Two strictly correlated electrons in a nanocrystal of 16 cubes

In continuous space, the density ρ is constant on unit cubes, listed with their lowest corners: A (2,2,0) 0.1, B (1,1,1) 0.1, C (2,1,1) 0.1, D (0,2,1) 0.1, E (1,2,1) 0.1, F (2,2,1) 0.1, G (3,2,1) 0.2, H (1,0,2) 0.1, J (1,1,2) 0.1, K (2,1,2) 0.2, L (1,2,2) 0.2, M (1,0,3) 0.1, P (0,0,4) 0.1, Q (1,0,4) 0.1, R (2,0,4) 0.2, Y (3,0,4) 0.1. Pairs at distance d repel with w = 1/d. V is the least mean repulsion of any plan, a joint distribution of the 2 positions with density ρ.

Bounds on V are rounded outwards (lower ones down, upper ones up). Gaps come from the printed numbers.

With ∫rρ = (4.1, 3.1, 5.2) and ∫r²ρ = 33.400, the mean d² of a pair is at most 2(33.400 − 53.46/2) = 13.34, which would need a fixed centre of mass. As w is falling and convex in d², V ≥ 0.273.

A plan on cell centres becomes a continuous one, with the same distances, when all particles slide together across their cells. This one gives V ≤ 0.340:
probability | cells | d² | repulsion, rounded
0.1 | AK | 5 | 0.447
0.1 | BR | 11 | 0.302
0.1 | CP | 14 | 0.267
0.1 | DK | 6 | 0.408
0.1 | EQ | 13 | 0.277
0.1 | FM | 9 | 0.333
0.1 | GH | 9 | 0.333
0.1 | GJ | 6 | 0.408
0.1 | LR | 9 | 0.333
0.1 | LY | 12 | 0.289

For a lower bound, take any plan and round each coordinate up or down at random, independently and without bias, to a mesh of spacing h. That adds a variance of h²/6 on average, so if w″ ≤ κ the repulsion rises by at most κh²/6 for each pair and axis, or κh²/2 in all. Lowering 1/d to (3c² − d²)/(2c³) for d < c makes κ = 2/c³. Whatever the plan, each cell's weight goes equally to its corners, giving node occupations m. So for any potential u on the nodes, the rounded plan costs at least the mesh bound, Σmu + min(repulsion − Σu), minimized over all their configurations. For h = 1 and c = 3.3, with an optimal u rounded:
y = 2, z = 0, x = 2, 3: m = 0.0125, 0.0125; u = 0.083, 0.076
y = 3, z = 0, x = 2, 3: m = 0.0125, 0.0125; u = 0.059, 0.048
y = 1, z = 1, x = 1, 2, 3: m = 0.0125, 0.025, 0.0125; u = 0.138, 0.161, 0.128
y = 2, z = 1, x = 0, 1, 2, 3, 4: m = 0.0125, 0.0375, 0.0625, 0.0625, 0.025; u = 0.086, 0.137, 0.154, 0.137, 0.076
y = 3, z = 1, x = 0, 1, 2, 3, 4: m = 0.0125, 0.025, 0.0375, 0.05, 0.025; u = 0.062, 0.108, 0.118, 0.108, 0.062
y = 0, z = 2, x = 1, 2: m = 0.0125, 0.0125; u = 0.115, 0.133
y = 1, z = 2, x = 1, 2, 3: m = 0.0375, 0.075, 0.0375; u = 0.172, 0.203, 0.169
y = 2, z = 2, x = 0, 1, 2, 3, 4: m = 0.0125, 0.075, 0.1125, 0.075, 0.025; u = 0.106, 0.183, 0.208, 0.183, 0.114
y = 3, z = 2, x = 0, 1, 2, 3, 4: m = 0.0125, 0.05, 0.05, 0.0375, 0.025; u = 0.079, 0.144, 0.159, 0.132, 0.076
y = 0, z = 3, x = 1, 2: m = 0.025, 0.025; u = 0.105, 0.126
y = 1, z = 3, x = 1, 2, 3: m = 0.0375, 0.0625, 0.025; u = 0.151, 0.189, 0.151
y = 2, z = 3, x = 1, 2, 3: m = 0.0375, 0.0625, 0.025; u = 0.171, 0.194, 0.161
y = 3, z = 3, x = 1, 2: m = 0.025, 0.025; u = 0.131, 0.152
y = 0, z = 4, x = 0, 1, 2, 3, 4: m = 0.0125, 0.0375, 0.05, 0.0375, 0.0125; u = 0.029, 0.075, 0.088, 0.068, 0.029
y = 1, z = 4, x = 0, 1, 2, 3, 4: m = 0.0125, 0.0375, 0.05, 0.0375, 0.0125; u = 0.054, 0.101, 0.13, 0.101, 0.054
y = 0, z = 5, x = 0, 1, 2, 3, 4: m = 0.0125, 0.025, 0.0375, 0.0375, 0.0125; u = 0, 0.029, 0.039, 0.029, 0
y = 1, z = 5, x = 0, 1, 2, 3, 4: m = 0.0125, 0.025, 0.0375, 0.0375, 0.0125; u = 0.016, 0.052, 0.058, 0.052, 0.016
Rounded down, Σmu is 0.2526 and the minimum is 0.0292, with particles at (1, 2, 1) and (3, 1, 5).

Finer meshes, with upper bounds from sliding plans across cells of side h (the best of which stands for V in gap/V), give
h | nodes | c | mesh bound | κh²/2, rounded up | V ≥ | V ≤ | gap/V | time
1 | 62 | 3.3 | 0.281 | 0.028 | 0.253 | 0.340 | 28% | 0.02 s
1/2 | 279 | 3 | 0.2997 | 0.0093 | 0.2904 | 0.3170 | 8.5% | 0.1 s
1/3 | 748 | 2.8 | 0.3052 | 0.0051 | 0.3001 | 0.3132 | 4.2% | 0.8 s

Averages over the finest plan (uncertified):
one electron in | its partner's position | distance
A, around (2.5, 2.5, 0.5) | (1.9, 1.2, 3.1) | 3.1
B, around (1.5, 1.5, 1.5) | (2.8, 1.0, 4.3) | 3.5
C, around (2.5, 1.5, 1.5) | (1.2, 1.2, 4.1) | 3.2
D, around (0.5, 2.5, 1.5) | (2.8, 1.4, 2.7) | 2.9
E, around (1.5, 2.5, 1.5) | (2.4, 0.5, 4.3) | 3.6
F, around (2.5, 2.5, 1.5) | (1.5, 0.3, 3.9) | 3.5
G, around (3.5, 2.5, 1.5) | (1.3, 1.2, 2.7) | 3.0
H, around (1.5, 0.5, 2.5) | (2.8, 2.8, 1.9) | 2.9
J, around (1.5, 1.5, 2.5) | (3.6, 2.2, 1.9) | 3.0
K, around (2.5, 1.5, 2.5) | (0.8, 1.9, 2.2) | 2.9
L, around (1.5, 2.5, 2.5) | (2.8, 0.8, 3.0) | 3.0
M, around (1.5, 0.5, 3.5) | (2.6, 2.6, 1.3) | 3.4
P, around (0.5, 0.5, 4.5) | (2.6, 1.7, 2.0) | 3.5
Q, around (1.5, 0.5, 4.5) | (2.3, 2.0, 1.4) | 3.6
R, around (2.5, 0.5, 4.5) | (1.6, 2.2, 1.6) | 3.6
Y, around (3.5, 0.5, 4.5) | (1.4, 2.0, 2.1) | 3.6